Cutting quinoxaline into fragments: lower bounds in the Hubbard model

The molecule is C₈H₆N₂, with the SMILES c1ccc2nccnc2c1. Its 10 heavy atoms, numbered in that order, have one π orbital each, and the 11 bonds are 1–2–…–10, 1–10 and 4–9. The Hamiltonian is H = −t Σ hᵢⱼ + Σ εᵢnᵢ + U Σ nᵢ↑nᵢ↓, where hᵢⱼ = Σσ (c†ᵢσ cⱼσ + h.c.) hops along a bond. Here t = 1 and U = 4, so energies are in units of t. The site energy εᵢ is −0.5 on nitrogens 5 and 8, and 0 elsewhere.

We bound E₀, the lowest energy of this finite lattice model with 10 π electrons, using interacting pieces of at most six atoms.

Bounds are rounded outwards (lower ones down, upper ones up), unless marked “about”. Gaps and percentages come from the printed numbers.

From above, the best determinant found, which breaks spin symmetry with |n↑ − n↓| up to 0.77, gives −6.137 and a Lanczos vector of spin 0 over 63,504 determinants gives E₀ ≤ −7.403, with a hopping energy of −11.0. For a lower bound, put xᵢ = nᵢ − 1 and qᵢ = xᵢ²/2. Since Σxᵢ = 0, the on-site terms equal 4Σqᵢ − 0.5x₅ − 0.5x₈ − 1, and any multiple μΣxᵢ can be subtracted. If H is cut into pieces, E₀ is at least the sum of their lowest eigenvalues, each taken over all electron numbers N and spins S (Anderson's bound).

Start with the bonds. Each term is shared equally among those of the 11 pieces that contain it. Here μ = −0.6, which leaves a constant of −1. Like pieces share a row.

piece | how many | N, S | energy ≥
−h₁₂ + 2(q₁ + q₂) + 0.3(x₁ + x₂) | 4 | 2, 0 | −1.2361
−h₃₄ + 2q₃ + (4/3)q₄ + 0.3x₃ + 0.2x₄ | 2 | 2, 0 | −1.3344
−h₄₅ + (4/3)q₄ + 2q₅ + 0.2x₄ + 0.05x₅ | 2 | 2, 0 | −1.3357
−h₄₉ + (4/3)(q₄ + q₉) + 0.2(x₄ + x₉) | 1 | 2, 0 | −1.4416
−h₅₆ + 2(q₅ + q₆) + 0.05x₅ + 0.3x₆ | 2 | 2, 0 | −1.2415

So E₀ ≥ −1 − 4×1.2361 − 2×1.3344 − 2×1.3357 − 1.4416 − 2×1.2415 = −15.2092. The pieces' ground states disagree: ⟨q₄⟩ is 0.154 in {3, 4} but 0.171 in {4, 9} (the symmetry-averaged trial state has 0.135). Moving a little of a term to the piece where it contributes the higher energy raises the sum.

The next table tunes the shares, then adds a free-electron piece that spans the whole graph (its minimum is −Σ|one-electron levels|), and then lets overlapping pieces trade terms Sᵢ·Sⱼ, xᵢxⱼ and longer hops that cancel in the sum. Each entry has its own tuned μ.

pieces | how many | atoms in each | equal | tuned | free piece | trades | gap/hopping energy | seconds
bonds | 11 | 2 | −15.21 | −15.17 | −12.22 | −12.22 | 44% | 1.3
stars (an atom and its neighbours) | 10 | 3–4 | −9.72 | −8.70 | −8.70 | −8.68 | 12% | 2.0
connected triples | 14 | 3 | −10.30 | −9.44 | −9.37 | −9.36 | 18% | 2.7
hexagons | 2 | 6 | −8.40 | −8.39 | −8.37 | −8.32 | 8.3% | 4.9
connected sets of four | 20 | 4 | −10.28 | −8.43 | −8.43 | −8.14 | 6.7% | 12
bonds with all their neighbours | 11 | 4–6 | −9.55 | −8.31 | −8.31 | −8.03 | 5.7% | 18

For the bonds with all their neighbours, the three steps remove 58%, 0% and 13% of the equal shares' gap. The connected sets of four end above the hexagons, although the latter have up to six atoms. Without the free piece, the tuned bonds do worse than simply dropping U, which gives about −14.76.

Here is a whole certificate on the bonds with all their neighbours, with the shares from the column “tuned” rounded. Here μ = −0.02, which leaves a constant of −1. Copies are images under the symmetry (1↔2, 3↔10, 4↔9, 5↔8, 6↔7). A piece's slack is its mean in the symmetry-averaged trial state less its bound.

piece | copies | N, S | energy ≥ | slack
−0.36h₁₂ − 0.59h₂₃ − 0.16h₃₄ + 0.45q₁ + 2.24q₂ + 1.75q₃ − 0.14q₄ | 2 | 3, 1/2 or 5, 1/2 | −0.777 | 0.086
−0.28h₁₂ − 0.16(h₁,₁₀ + h₂₃) + 1.06(q₁ + q₂) + 0.14(q₃ + q₁₀) + 0.03(x₁ + x₂ + x₃ + x₁₀) | 1 | 4, 0 | −0.411 | 0.043
−0.25h₁,₁₀ − 0.22h₄₉ − 0.27h₈₉ − 0.48h₉,₁₀ + 0.25(q₁ + q₈) − 0.02q₄ + 1.87q₉ + 1.79q₁₀ − 0.01(x₁ + x₄ + x₁₀) − 0.03x₈ + 0.01x₉ | 2 | 6, 0 | −0.772 | 0.113
−0.35h₃₄ − 0.63h₄₅ − 0.27h₄₉ − 0.33h₅₆ + 0.32q₃ + 2.39q₄ + 2.4q₅ + 0.34q₆ − 0.06q₉ + 0.02x₄ − 0.17x₅ | 2 | 5, 1/2 | −0.998 | 0.142
−0.01(h₃₄ + h₄₅ + h₈₉ + h₉,₁₀) − 0.02h₄₉ + 0.04(q₄ + q₉) | 1 | tie, 4 to 8 electrons | −0.052 | 0.009
−0.09h₄₅ − 0.32h₅₆ − 0.2h₆₇ − 0.08q₄ + 1.02q₅ + 1.22q₆ + 0.26q₇ − 0.07x₅ + 0.06x₆ + 0.02x₇ | 2 | 3, 1/2 | −0.423 | 0.048
−0.35(h₅₆ + h₇₈) − 0.6h₆₇ + 0.33(q₅ + q₈) + 2.18(q₆ + q₇) − 0.21(x₅ + x₈) − 0.06(x₆ + x₇) | 1 | 4, 0 | −0.918 | 0.088

So E₀ ≥ −1 − 2×0.777 − 0.411 − 2×0.772 − 2×0.998 − 0.052 − 2×0.423 − 0.918 = −8.321. The slacks of all copies add up to 0.918, which is this certificate's gap, and 31% of that lies in the piece on {3, 4, 5, 6, 9} and its image. The best entry in the table of all the cuts gives −8.03 ≤ E₀ ≤ −7.403.